A sum of squares for two coupled anharmonic coordinates

(a) A particle in two dimensions has H = −∇² + V with V = 4x⁴ − 2x³y + 4y⁴ (ħ²/2m = 1). E₀ is its lowest energy. Enclose E₀ between a sum of squares and a Gaussian.
(b) As in (a), with V = 4x⁴ − 4x³y + 4y⁴.

Bounds are rounded outwards (lower ones down, upper ones up). Gaps and percentages come from the rounded numbers as printed.

(a) For any real vector field W, H = ΣAᵢ†Aᵢ + U with Aᵢ = ∂ᵢ + Wᵢ and U = V + div W − |W|². So E₀ ≥ min U.

W = (3x/2, 3y/2) has div W = 3 and |W|² = 9x²/4 + 9y²/4, so
  U = 4x⁴ − 2x³y + 4y⁴ − 9x²/4 − 9y²/4 + 3
    = 4(x² − xy/4 − y²/8 − 9/32)² + (63/16)(−2xy/63 + y² − 9/28)² + (47/63)(xy − 81/188)² + 201/94
and E₀ ≥ 201/94 > 2.13.

W = (3x/2 − y/8, 3y/2 − x/8) has div W = 3 and |W|² = 145x²/64 − 3xy/4 + 145y²/64, so
  U = 4x⁴ − 2x³y + 4y⁴ − 145x²/64 + 3xy/4 − 145y²/64 + 3
    = 4(x² − xy/4 − y²/24 − 145/512)² + (575/144)(−6xy/575 + y² − 435/1472)² + (143/1725)(xy + 675/704)² + 1587/704
and E₀ ≥ 1587/704 > 2.25.

Upper bound. Let ψ² be Gaussian with covariance C = [[α, κ], [κ, β]] and mean 0, so that its kinetic energy is tr C⁻¹/4. Here ⟨V⟩ = 12α² − 6ακ + 12β². With α = 1/5, β = 1/5 and κ = 0, E₀ ≤ (5/4 + 5/4) + (12/25 + 12/25) = 173/50 = 3.46.

So 2.25 ≤ E₀ ≤ 3.46, a gap of 36% of the zero-point energy. Numerically (uncertified) E₀ ≈ 3.356. On the same scale the lower bounds 2.13 and 2.25 miss it by 37% and 33%, and the upper by 3.1%.

(b) W = (x, y) has div W = 2 and |W|² = x² + y², so
  U = 4x⁴ − 4x³y + 4y⁴ − x² − y² + 2
    = 4(x² − xy/2 − y²/4 − 1/8)² + (15/4)(−2xy/15 + y² − 1/6)² + (14/15)(xy − 5/14)² + 12/7
and E₀ ≥ 12/7 > 1.71.

W = (3x/2 − y/4, 3y/2 − x/4) has div W = 3 and |W|² = 37x²/16 − 3xy/2 + 37y²/16, so
  U = 4x⁴ − 4x³y + 4y⁴ − 37x²/16 + 3xy/2 − 37y²/16 + 3
    = 4(x² − xy/2 − y²/4 − 37/128)² + (15/4)(−2xy/15 + y² − 37/96)² + (14/15)(xy − 5/224)² + 1889/896
and E₀ ≥ 1889/896 > 2.10.

Upper bound. Here ⟨V⟩ = 12α² − 12ακ + 12β². With α = 1/4, β = 1/4 and κ = 1/20, E₀ ≤ (25/24 + 25/24) + (3/4 − 3/20 + 3/4) = 103/30 < 3.44.

So 2.10 ≤ E₀ ≤ 3.44, a gap of 40% of the zero-point energy. Numerically (uncertified) E₀ ≈ 3.320. On the same scale the lower bounds 1.71 and 2.10 miss it by 48% and 37%, and the upper by 3.6%.